Is there a gap in a qutrit chain with the moves 02 ↔ 22 and 20 ↔ 21?

Each site of an infinite chain has the states |0⟩, |1⟩, |2⟩, and H = Σhᵢ, where hᵢ acts on 2 consecutive sites as P₁ + P₂ + P₃, with orthogonal projectors on
P₁: |02⟩ − |22⟩
P₂: 2|20⟩ − |21⟩
P₃: the span of |00⟩, |12⟩
Bound Δ, the infimum of the positive spectrum over all finite defects and domain walls between zero-energy states.

All bounds are rounded outwards (lower ones down, upper ones up). The percentage width comes from the printed bounds, as does the percentage after “at least”, which is rounded down.

Up to period 3, the repeating patterns on which no term acts are 1, 01 and 011.

Upper bounds. H maps a finite defect in such patterns only to other shapes and positions of it, and any positive level among these is at least Δ. A search of hundreds of defects for low levels gave these examples:
- …111 200 111… and …111 210 111… form a closed class, which stays in place. On it 5H = [[14,−2], [−2,6]]. Here the lowest level is (10 − 2√5)/5 ≤ 1.106.
- …111 00 111… cannot move. On it H = 1.
- …111 02 111…, …111 22 111…, …111 020 111… and …111 220 111… form a closed class, which stays in place. On it 10H = [[7,−5,−4,0], [−5,17,0,−4], [−4,0,13,−5], [0,−4,−5,23]]. Here the lowest level is (2 − √2)/2 ≤ 0.292894.

On 3 sites, h₁+h₂ splits the strings on which it acts into connected classes:
000: 2
001 (and 3 more with this spectrum): 1
002 022 202 212 222: [[15,−5,0,0,0], [−5,10,0,0,−5], [0,0,13,−4,−5], [0,0,−4,12,0], [0,−5,−5,0,10]]/10, characteristic polynomial (x − 2)(40x⁴ − 160x³ + 216x² − 112x + 17), eigenvalues 0.255, 0.788, 1.21, 1.74, …
020 021 220 221: [[13,−4,−5,0], [−4,7,0,−5], [−5,0,13,−4], [0,−5,−4,7]]/10, eigenvalues 0, 1 (×2), 2
102 122: [[1,−1], [−1,3]]/2, characteristic polynomial 2x² − 4x + 1, eigenvalues (2 − √2)/2, (2 + √2)/2
120 121: [[9,−2], [−2,6]]/5, eigenvalues 1, 2
200 210: [[9,−2], [−2,1]]/5, characteristic polynomial 5x² − 10x + 1, eigenvalues (5 − 2√5)/5, (5 + 2√5)/5
201 211: [[4,−2], [−2,1]]/5, eigenvalues 0, 1

A short certificate, checked exactly, is M = 0.45{h₁,h₂} + 0.55{h₂,h₃} + {h₁,h₃} + ΣᵢΣ_P aᵢ(P) Pᵢ ≥ 0, where h = ΣP:
projector | a₁, a₂, a₃ | 1 − Σa
P₁ | 0.01, 0.48, 0.41 | 0.1
P₂ | 0.45, 0.82, −0.37 | 0.1
P₃ | 0.23, 0.37, 0.3 | 0.1
The anticommutators have total weight 1 at each distance up to 2, as in H², and farther terms commute and have products ≥ 0. So the translates of M add up to at most H² − 0.1H, and Δ ≥ 0.1.

Lower bounds. Let εₘ be the least nonzero level of m consecutive terms with open ends. Terms more than 1 apart commute, so their products are ≥ 0, and ‖h‖ ≤ 1. Squaring the block and adding its translates, as Knabe did, then gives Δ ≥ (mεₘ − 1)/(m − 1), which no length below makes positive. More flexibly, a semidefinite program makes Σᵢⱼhᵢhⱼ/(m − |i − j|) − γΣhᵢ/m + Y⊗1 − 1⊗Y ≥ 0 on the block, where Y acts on the excited states of m − 1 terms, within each class of strings that they connect. Over all translates Y cancels and only distant products are missing, so H² ≥ γH and Δ ≥ γ.
m | largest matrix | εₘ ≥ | in the class of | unknowns in Y | γ | seconds
2 | 5 | 0.1055 | 200 | 4 | fails (≈ −0.068) | 0.02
3 | 12 | 0.1055 | 0200 | 36 | 0.292893 | 0.1
4 | 29 | 0.1055 | 02001 | – | not run | 0.04
5 | 70 | 0.1055 | 020010 | – | not run | 0.1
6 | 169 | 0.1055 | 0200101 | – | not run | 0.3

What mattered at m = 3. Each version of that inequality is limited by a worst block state (uncertified), whose products at distance 0, 1, … add up to about the best γ, in units of its energy. With Y = 0 it has 25, 50, 25% of its energy on successive terms (averaged over degenerate states), whereas Y forces equal shares.
version | % of its energy in the leading parts of h | products by distance | γ
Y = 0 | P₂: 50, P₃: 50 | 1.000, −1.342, ≈0 | none
no products beyond distance 1 | P₃: 45, P₁: 33, P₂: 22 | 1.0000, −0.9295 | 0.0705
full | P₁: 50, P₃: 50 | 1.000, −0.707, ≈0 | 0.292893

So 0.292893 ≤ Δ ≤ 0.292894, a width of under 0.001% of the upper bound. The level ε₆ ≤ 0.1056, with 31, 50, 19, ≈0, ≈0, ≈0% of its energy on successive terms (averaged over its degenerate states), lies at least 63% below Δ: the ends put it inside the bulk gap.